Density-matrix bounds for borirene (C₂H₃B) as its B–C bonds stretch, (6e, 7o)

The model geometry is planar C2v, with these bond lengths in Å: C1–C2 1.35; each B–C 1.48; C1–H1, C2–H2 1.09; B–H3 1.19. Angle: H1–C1–B 158°. From there B–C1 and B–C2 are set to r = 1.4, 1.48, 1.6, 1.8, 1.9, 2.1 and 2.3 Å, with the other exactly given coordinates fixed. At each point H is the Coulomb Hamiltonian of 6 electrons in the 7 natural orbitals of a ¹A₁ CASSCF/def2-SVP solution, with 7 inner orbitals (5 a₁, 2 b₂) kept full. This finite model is defined by its integrals in double precision, and its lower bounds say nothing about the continuum.

Orbitals at 1.48 Å (C2v labels; main atomic weights):
1 (a₁): σ(B–C); C 2p 60%, B 2p 16%
2 (b₂): mixed; B 2p 44%, C 2p 38%
3 (b₁): π(C–C, B–C); C 2p 80%, B 2p 19%
4 (a₂): π*(C1–C2); C 2p 99%
5 (b₂): σ*(B–C); B 2p 53%, C 2p 35%
6 (a₁): σ*(B–C); B 2s 43%, C 2s 23%
7 (b₁): π*(B–C); B 2p 73%, C 2p 19%

E(r) is H's lowest singlet eigenvalue, in millihartree (mEh) from −102.027 hartree. The correlation energy will mean its depth below the restricted Hartree–Fock solution of H that is reached from Φ, the closed-shell determinant of these orbitals with most weight in that state. How do the lower bounds hold up along this path, and do MP2 or coupled cluster fall below them?

Energy bounds are rounded outwards (lower ones down, upper ones up), and MP2, CCSD and CCSD(T) energies towards E. The bounds' gaps, and the percentages that follow, come from the printed numbers.

⟨H⟩ is linear in the one- and two-electron density matrices (the moments), so its minimum under conditions that every state obeys is a lower bound, here certified in interval arithmetic. The minimizing moments are called the optimum. With annihilators a, occupations n = a†a and their total N, ⟨B†B⟩ ≥ 0 for any linear combination B of monomials aa (D), a†a† (Q) or a†a (G). For aaa (T1) or a†aa (T2), the three-electron terms cancel in ⟨B†B + BB†⟩ ≥ 0. The moments are spin-invariant, and obey the sum rules ⟨X(N − 6)⟩ = ⟨XS_z⟩ = 0 for X = 1 or a†a.

Full CI gives the trial state Ψ (¹A₁), which is numerically exact, so the gaps below are the lower bounds' own slack.
r | natural occupations | weight of Φ | correlation energy | E ≤
1.4 Å | 1.98 1.98 1.95 0.04 0.02 0.02 0.01 | 0.95 | 68.8 | −62.215
1.48 Å | 1.98 1.97 1.94 0.05 0.03 0.02 0.02 | 0.95 | 74.0 | −74.456
1.6 Å | 1.97 1.96 1.93 0.05 0.04 0.03 0.02 | 0.94 | 82.7 | −65.792
1.8 Å | 1.96 1.94 1.92 0.06 0.05 0.04 0.02 | 0.91 | 99.0 | −16.242
1.9 Å | 1.95 1.92 1.92 0.07 0.07 0.06 0.02 | 0.90 | 108 | 14.520
2.1 Å | 1.92 1.91 1.87 0.11 0.10 0.08 0.02 | 0.86 | 128 | 75.382
2.3 Å | 1.90 1.88 1.79 0.17 0.16 0.09 0.02 | 0.80 | 151 | 127.74

Lower bounds, with each gap as a share of the correlation energy:
r | DQ | DQG | DQG+T1 | DQG+T1+T2
1.4 Å | −244.2 (265%) | −68.94 (9.8%) | −64.25 (3.0%) | −62.464 (0.36%)
1.48 Å | −277 (274%) | −81.81 (9.9%) | −76.73 (3.1%) | −74.777 (0.43%)
1.6 Å | −302 (286%) | −74.27 (10%) | −68.58 (3.4%) | −66.270 (0.58%)
1.8 Å | −321 (308%) | −27.09 (11%) | −20.34 (4.1%) | −17.120 (0.89%)
1.9 Å | −349 (337%) | 2.31 (11%) | 9.54 (4.6%) | 13.382 (1.1%)
2.1 Å | −437 (400%) | 60.41 (12%) | 68.35 (5.5%) | 73.664 (1.3%)
2.3 Å | −487 (407%) | 110.49 (11%) | 118.71 (6.0%) | 125.46 (1.5%)
mean seconds | 0.04 | 0.07 | 0.1 | 0.6

Next is the DQG optimum, uncertified. An eigenvalue is the least value of a condition's mean square over B with coefficients of norm 1 (– if above −10⁻⁵).
r | DQG gap | largest difference from Ψ's occupations | T1 eigenvalue | T2 eigenvalue | gap closed by T1
1.4 Å | 6.725 | 0.0066 | −0.0080 | −0.010 | 70%
1.48 Å | 7.354 | 0.0091 | −0.0087 | −0.011 | 69%
1.6 Å | 8.478 | 0.014 | −0.0097 | −0.013 | 67%
1.8 Å | 10.848 | 0.023 | −0.011 | −0.017 | 62%
1.9 Å | 12.21 | 0.028 | −0.012 | −0.019 | 59%
2.1 Å | 14.972 | 0.038 | −0.017 | −0.023 | 53%
2.3 Å | 17.25 | 0.041 | −0.019 | −0.030 | 48%

At 1.48 Å, Ψ has the leading weights |2220000⟩ 0.948, |2202000⟩ 0.017, |1120110⟩ 0.0062 (digits are occupations of that point's natural orbitals, in order). The DQG optimum violates T1, for example on orbitals 3 [π(C–C, B–C)], 4 [π*(C1–C2)] and 7 [π*(B–C)]. Take B₁ = a₇↑a₄↓a₄↑ and B₂ = a₇↑a₃↓a₃↑ (braces are anticommutators).
rounded mean of | Ψ | DQG
{B₁†, B₁} = n₄↑n₄↓n₇↑ + (1−n₄↑)(1−n₄↓)(1−n₇↑) = 1 − n₄↑ − n₄↓ − n₇↑ + n₄↑n₄↓ + n₄↑n₇↑ + n₄↓n₇↑ | 0.965 | 0.972
{B₂†, B₂} = n₃↑n₃↓n₇↑ + (1−n₃↑)(1−n₃↓)(1−n₇↑) | 0.018 | 0.015
{B₁†, B₂} = [n₇↑ + (1−n₇↑)]a†₄↑a†₄↓a₃↓a₃↑ = a†₄↑a†₄↓a₃↓a₃↑ | −0.130 | −0.137
In the last column the cross term's size exceeds the Cauchy–Schwarz limit √(0.972×0.015) = 0.121. For B = B₁ + 6B₂, ⟨B†B + BB†⟩ = 0.972 + 36×0.015 − 12×0.137 = −0.132, against 0.053 in Ψ. Alone, this 2×2 block gives E ≥ −81.60, closing 2.9% of the gap.

That optimum also violates T2, for example on orbitals 3 [π(C–C, B–C)], 4 [π*(C1–C2)] and 5 [σ*(B–C)]. For B = a†₅↑a₄↑a₃↑, {B†, B} = n₃↑n₄↑(1−n₅↑) + (1−n₃↑)(1−n₄↑)n₅↑ = n₅↑ + n₃↑n₄↑ − n₃↑n₅↑ − n₄↑n₅↑ has the mean 0.0028 in Ψ, but −0.0020 in that optimum. Alone, this inequality gives E ≥ −81.71, closing 1.4% of the gap.

At 2.3 Å, where the DQG gap is largest in mEh, Ψ has the leading weights |2220000⟩ 0.795, |2111100⟩ 0.055, |2200200⟩ 0.034. The DQG optimum violates T1, for example on orbitals 1 [π(C1–C2)], 3 [mixed] and 6 [π*(C1–C2)]. For B = a₆↑a₃↑a₁↑, {B†, B} = n₁↑n₃↑n₆↑ + (1−n₁↑)(1−n₃↑)(1−n₆↑) = 1 − n₁↑ − n₃↑ − n₆↑ + n₁↑n₃↑ + n₁↑n₆↑ + n₃↑n₆↑ has the mean 0.003 in Ψ, but −0.010 in that optimum. Alone, this inequality gives E ≥ 111.01, closing 3.0% of the gap.

That optimum also violates T2, for example on orbitals 2 [σ(B–C)], 3 [mixed] and 4 [σ*(B–C)]. Take B₁ = a†₄↓a₃↑a₂↑ and B₂ = a†₃↓a₄↑a₂↑.
rounded mean of | Ψ | DQG
{B₁†, B₁} = n₂↑n₃↑(1−n₄↓) + (1−n₂↑)(1−n₃↑)n₄↓ = n₄↓ + n₂↑n₃↑ − n₂↑n₄↓ − n₃↑n₄↓ | 0.838 | 0.824
{B₂†, B₂} = n₂↑(1−n₃↓)n₄↑ + (1−n₂↑)n₃↓(1−n₄↑) | 0.035 | 0.002
{B₁†, B₂} = −[n₂↑ + (1−n₂↑)]a†₃↑a†₃↓a₄↓a₄↑ = −a†₃↑a†₃↓a₄↓a₄↑ | 0.145 | 0.106
In the last column the cross term's size exceeds the Cauchy–Schwarz limit √(0.824×0.002) = 0.041. For B = B₁ − 5B₂, ⟨B†B + BB†⟩ = 0.824 + 25×0.002 − 10×0.106 = −0.186, against 0.263 in Ψ. Alone, this 2×2 block gives E ≥ 110.65, closing 0.9% of the gap.

MP2, CCSD (iterated from the CISD amplitudes) and CCSD(T) are floating-point values for the same H, on the restricted Hartree–Fock solution that Φ relaxes to.
r | HOMO–LUMO gap (hartree) | MP2 | CCSD | CCSD(T)
1.4 Å | 0.71 | −46.1 | −61.05 | −61.89
1.48 Å | 0.69 | −56.9 | −73.08 | −74.08
1.6 Å | 0.67 | −45.7 | −64.07 | −65.32
1.8 Å | 0.62 | 8.8 | −13.9 | −15.60
1.9 Å | 0.59 | 42.5 | 17.2 | 15.27
2.1 Å | 0.53 | 110.7 | 78.6 | 76.41
2.3 Å | 0.41 | 172.7 | 131.3 | 129.11
All the values shown lie above the upper bounds, and so above E.

One point's lower bound and another's upper bound enclose E(2.3 Å) − E(1.48 Å), which the trial energies put at 202.196.
conditions | at least | at most | width over that
DQG | 110.49 − (−74.456) = 184.946 | 127.74 − (−81.81) = 209.55 | 12%
DQG+T1 | 118.71 − (−74.456) = 193.166 | 127.74 − (−76.73) = 204.47 | 5.6%
DQG+T1+T2 | 125.46 − (−74.456) = 199.916 | 127.74 − (−74.777) = 202.517 | 1.3%
DQG proves that 1.48 Å is the lowest of these points in this orbital space, whereas DQ cannot rule out 1.4 Å, 1.6 Å, 1.8 Å, 1.9 Å, 2.1 Å or 2.3 Å.